Adsorbed layer on the square lattice, with a hard core, V₃, V₄, V₅ and V₆

The infinite square lattice consists of the integer points (x, y), with metric R² = x² + y². Each site has an occupation n = 0 or 1, and H = Σ V nᵢnⱼ, counting each pair once, with couplings labelled by symmetry class. No two particles may form a pair of class 1 or 2. The particles model adatoms on the hollow sites of an fcc(100) face, ignoring any lower symmetry of the substrate.

class | R² | example | pairs per site
1 | 1 | (0,0) to (1,0) | 2
2 | 2 | (0,0) to (1,1) | 2
3 | 4 | (0,0) to (2,0) | 2
4 | 5 | (0,0) to (2,1) | 4
5 | 8 | (0,0) to (2,2) | 2
6 | 9 | (0,0) to (3,0) | 2

Bound the least energy per site E₀ at each coverage θ from 0 to close packing, for (V₃, V₄, V₅, V₆) = (6, 1, −2, 1), (6, 1, 5, −2), (10, 6, 1, −7) and (6, 2, 1, 2).

With spatial averages θ = ⟨n⟩ and P = ⟨nᵢnⱼ⟩, the energy per site is E = 2V₃P₃ + 4V₄P₄ + 2V₅P₅ + 2V₆P₆. An inequality that holds in every state of a small cluster can be averaged over all the cluster's symmetry images. That makes it a linear constraint on these moments in any configuration, periodic or not. Below, a, b, c, … are the values on a cluster's sites, in order, and brackets give the classes of their pairs. Coexisting domains of two structures attain the chord between their points (θ, E). Kanamori's method proves a chord to be E₀ by writing E minus the chord as a sum of nonnegative terms.

For (6, 1, −2, 1), E = 12P₃ + 4P₄ − 4P₅ + 2P₆. A search of periodic cells suggests these structures, with moments (θ, P₃, P₄, P₅, P₆):
I: the empty lattice; (0, 0, 0, 0, 0); E = 0
II: particles only at (0,0), with periods (2,2), (2,−2) (8-site 2√2×2√2 cell); (1/8, 0, 0, 1/8, 0); E = −1/2
III: particles only where 2x − y ≡ 0 mod 5 (5-site √5×√5 cell); (1/5, 0, 1/10, 0, 0); E = 2/5
IV: particles only where 2x + y ≡ 0 mod 4 (4-site cell); (1/4, 1/8, 1/8, 0, 0); E = 2

On the 4-site cluster a (0,0), b (1,0), c (0,1), d (2,2) [ab, ac, bc excluded; bd, cd in class 4; ad in 5], the integer N = a+b+c−d has ⟨N⟩ = 2θ and ⟨N²⟩ = 4θ − 4P₄ − 2P₅, so N(N−1) ≥ 0 gives L₁ = θ − 2P₄ − P₅ ≥ 0.
Chord I–II is exact, as E + 4θ = 4L₁ + 12P₃ + 12P₄ + 2P₆ ≥ 0.
On the 8-site cluster a (0,−1), b (1,−1), c (−1,0), d (0,0), e (1,0), f (2,0), g (0,1), k (1,1), add these lines, whose means follow the arrows:
  −(a + b + c + d + e + f + g + k) → −8θ
  ag + bk + ce + df → 4P₃
  af + ak + bc + bg + ck + fg → 6P₄
  cf → P₆
Over 22 allowed states the least sum is −1, so L₂ = 1 − 8θ + 4P₃ + 6P₄ + P₆ ≥ 0.
Chord II–III is exact, as E − (12θ − 2) = 4L₁ + 2L₂ + 4P₃ ≥ 0.
On a (0,0), b (1,0), c (2,0), d (0,1), e (1,1), f (2,1) [ab, ad, ae, bc, bd, be, bf, ce, cf, de, ef excluded; ac, df in 3; af, cd in 4], N = a+b+c+d+e+f has ⟨N⟩ = 6θ and ⟨N²⟩ = 6θ + 4P₃ + 4P₄, so (N−1)(N−2) ≥ 0 gives L₃ = 1 − 6θ + 2P₃ + 2P₄ ≥ 0.
Chord III–IV is exact, as E − (32θ − 6) = 4L₁ + 6L₃ + 2P₆ ≥ 0.
On (0,0), (2,0), (0,2) [ab, ac in 3; bc in 5], (b+c−a)(b+c−a−1) ≥ 0 gives L₄ = θ − 2P₃ + P₅ ≥ 0.
Also 1/4 − θ = (1/4)L₁ + (1/4)L₃ + (1/4)L₄, so IV is close-packed.

So at chemical potential μ the ground state has θ = 1/8 for −4 < μ < 12 and θ = 1/5 for 12 < μ < 32. A linear program at fixed θ also bounds E₀, starting from the range that the one-site moment leaves each term alone (Fréchet's inequalities). The table gives its bound at the θ of II, III and IV as larger clusters are admitted, and the worst gap there, relative to |E| = 2 of IV.

θ | 1/8 | 1/5 | 1/4 | gap
each term alone (Fréchet) | −1/2 | −4/5 | −1 | 150%
plus L on ≤ 3 sites | −1/2 | −4/5 | −1 | 150%
plus L on ≤ 4 sites | −1/2 | −4/5 | −1 | 150%
plus L on ≤ 6 sites | −1/2 | 2/5 | 2 | 0
plus L on ≤ 8 sites | −1/2 | 2/5 | 2 | 0

For (6, 1, 5, −2), E = 12P₃ + 4P₄ + 10P₅ − 4P₆. The candidates are:
I: θ = 0, E = 0
V: particles only at (0,0), with periods (3,0), (0,3) (9-site 3×3 cell); (1/9, 0, 0, 0, 1/9); E = −4/9
III: θ = 1/5, E = 2/5
IV: θ = 1/4, E = 2

On a (−2,0), b (0,0), c (1,0), d (0,1) [bc, bd, cd excluded; ab in 3; ad in 4; ac in 6], N = b+c+d−a has ⟨N⟩ = 2θ and ⟨N²⟩ = 4θ − 2P₃ − 2P₄ − 2P₆, so N(N−1) ≥ 0 gives L₅ = θ − P₃ − P₄ − P₆ ≥ 0.
Chord I–V is exact, as E + 4θ = 4L₅ + 16P₃ + 8P₄ + 10P₅ ≥ 0.
On a (−1,0), b (2,0), c (0,1), d (1,2) [ac, cd excluded; bc, bd in 4; ad in 5; ab in 6], N = a−b+c+d has ⟨N⟩ = 2θ and ⟨N²⟩ = 4θ − 4P₄ + 2P₅ − 2P₆, so N(N−1) ≥ 0 gives L₆ = θ − 2P₄ + P₅ − P₆ ≥ 0.
On a (0,0), b (1,0), c (2,0), d (0,1), e (1,1), f (2,1), g (0,2), k (1,2), l (2,2), add:
  −(a + b + c + d + e + f + g + k + l) → −9θ
  ac + ag + bk + cl + df + gl → 6P₃
  af + ak + bg + bl + cd + ck + dl + fg → 8P₄
  al + cg → 2P₅
Over 35 allowed states the least sum is −1, so L₇ = 1 − 9θ + 6P₃ + 8P₄ + 2P₅ ≥ 0.
Chord V–III is exact, as E − ((19/2)θ − 3/2) = 4L₆ + (3/2)L₇ + 3P₃ + 3P₅ ≥ 0.
Chord III–IV is exact, as E − (32θ − 6) = 6L₃ + 4L₆ + 6P₅ ≥ 0.
So θ = 1/9 for −4 < μ < 19/2 and θ = 1/5 for 19/2 < μ < 32. At θ = 1/4 the linear program's bound, with Fréchet's inequalities always kept, drops from 2 to 5/4 without L₃. No other single L matters there.

For (10, 6, 1, −7), E = 20P₃ + 24P₄ + 2P₅ − 14P₆. The candidates are:
I: θ = 0, E = 0
V: θ = 1/9, E = −14/9
VI: particles only where 2x − y ≡ 0 mod 6 (6-site cell); (1/6, 0, 1/24, 1/12, 1/12); E = 0
VII: particles only where 4x − y ≡ 0, 2 mod 10 (10-site cell); (1/5, 1/10, 1/40, 1/10, 1/20); E = 21/10
IV: θ = 1/4, E = 11/2

Chord I–V is exact, as E + 14θ = 14L₅ + 34P₃ + 38P₄ + 2P₅ ≥ 0.
On a (0,−1), b (−1,0), c (0,0), d (1,0), e (2,0), f (−1,1), g (0,1), k (2,1), l (0,2), add:
  e + k + l → 3θ
  −(ce + gk) → −2P₃
  −(ck + dl + eg + kl) → −4P₄
  −el → −P₅
  −(al + be + fk) → −3P₆
Over 41 allowed states the least sum is 0, so L₈ = 3θ − 2P₃ − 4P₄ − P₅ − 3P₆ ≥ 0.
On a (−1,0), b (0,0), c (1,0), d (2,0), e (0,1), f (1,1), g (2,1), k (0,2), l (1,2), m (2,2), add:
  −(b + c + e + f + g + k + l + m) → −8θ
  bk + cl + dm + eg + km → 5P₃
  ak + bg + bl + ck + cm + dl + em + gk → 8P₄
  bm → P₅
  −ad → −P₆
Over 53 allowed states the least sum is −1, so L₉ = 1 − 8θ + 5P₃ + 8P₄ + P₅ − P₆ ≥ 0.
Chord V–VI is exact, as E − (28θ − 14/3) = (2/3)L₇ + (10/3)L₈ + 4L₉ + (8/3)P₃ ≥ 0.
On the sites of L₂, add:
  −(a + b + d + e + g + k) → −6θ
  ag + bk → 2P₃
  ak + bg → 2P₄
  −cf → −P₆
Over 22 allowed states the least sum is −1, so L₁₀ = 1 − 6θ + 2P₃ + 2P₄ − P₆ ≥ 0.
On a (1,−1), b (0,0), c (1,0), d (2,0), e (−1,1), f (0,1), g (1,1), k (2,1), l (0,2), m (1,2), o (2,2), add:
  −2(b + d + k + l + m + o) − 3(c + f + g) → −21θ
  2(cm + fk) + bd + bl + do + lo → 8P₃
  2(cl + co + df + fo) + bk + bm + dm + kl → 12P₄
  bo + dl → 2P₅
  −(am + ek) → −2P₆
Over 62 allowed states the least sum is −3, so L₁₁ = 3 − 21θ + 8P₃ + 12P₄ + 2P₅ − 2P₆ ≥ 0.
On a (0,−1), b (1,−1), c (−1,0), d (0,0), e (1,0), f (2,0), g (−1,1), k (0,1), l (1,1), m (2,1), o (0,2), p (1,2), add:
  −(d + e + k + l) → −4θ
  −(ao + bp + cf + gm) → −4P₆
Over 79 allowed states the least sum is −1, so L₁₂ = 1 − 4θ − 4P₆ ≥ 0.
Chord VI–VII is exact, as E − (63θ − 21/2) = 6L₁₀ + L₁₁ + (3/2)L₁₂ ≥ 0.
On a (0,0), b (1,0), c (0,1), d (1,1), e (2,1), f (1,2), g (2,2) [ab, ac, ad, bc, bd, be, cd, cf, de, df, dg, ef, eg, fg excluded; bf, ce in 3; ae, af, bg, cg in 4; ag in 5], N = a+b+c+d+e+f+g has ⟨N⟩ = 7θ and ⟨N²⟩ = 7θ + 4P₃ + 8P₄ + 2P₅, so (N−1)(N−2) ≥ 0 gives L₁₃ = 1 − 7θ + 2P₃ + 4P₄ + P₅ ≥ 0.
Chord VII–IV is exact, as E − (68θ − 23/2) = 8L₁₀ + (3/2)L₁₂ + 2L₁₃ ≥ 0.
So θ = 1/9 for −14 < μ < 28, θ = 1/6 for 28 < μ < 63 and θ = 1/5 for 63 < μ < 68.

For (6, 2, 1, 2), E = 12P₃ + 8P₄ + 2P₅ + 4P₆. The candidates are:
I: θ = 0, E = 0
VIII: particles only where 3x − y ≡ 0 mod 10 (10-site √10×√10 cell); (1/10, 0, 0, 0, 0); E = 0
IX: particles only where 3x − y ≡ 0 mod 8 (8-site cell); (1/8, 0, 0, 1/16, 0); E = 1/8
III: θ = 1/5, E = 4/5
IV: θ = 1/4, E = 5/2

Chord I–VIII is exact, as E = 12P₃ + 8P₄ + 2P₅ + 4P₆ ≥ 0.
On a (0,−1), b (1,−1), c (−1,0), d (0,0), e (1,0), f (2,0), g (−1,1), k (0,1), l (1,1), m (2,1), o (0,2), p (1,2), r (2,2), add:
  −(a + c + d + e + f + k + l + m + o + p) → −10θ
  ak + ce + df + do + ep + fr + km + or → 8P₃
  af + ag + al + bc + cl + co + dm + dp + eo + er + fk + fp + kr + mo → 14P₄
  am + bg + cp + fo → 4P₅
  ao + cf → 2P₆
  ap + cm − (br + gr) → 0, in a further class 7, with R² = 10
Over 114 allowed states the least sum is −1, so L₁₄ = 1 − 10θ + 8P₃ + 14P₄ + 4P₅ + 2P₆ ≥ 0.
Chord VIII–IX is exact, as E − (5θ − 1/2) = (1/2)L₁₄ + 8P₃ + P₄ + 3P₆ ≥ 0.
Chord IX–III is exact, as E − (9θ − 1) = L₇ + 6P₃ + 4P₆ ≥ 0.
Chord III–IV is exact, as E − (34θ − 6) = 2L₁ + 6L₃ + 4P₅ + 4P₆ ≥ 0.
So θ = 1/10 for 0 < μ < 5, θ = 1/8 for 5 < μ < 9 and θ = 1/5 for 9 < μ < 34.

The searches whose results were kept took 0.5 s, with candidate clusters and inequalities already listed.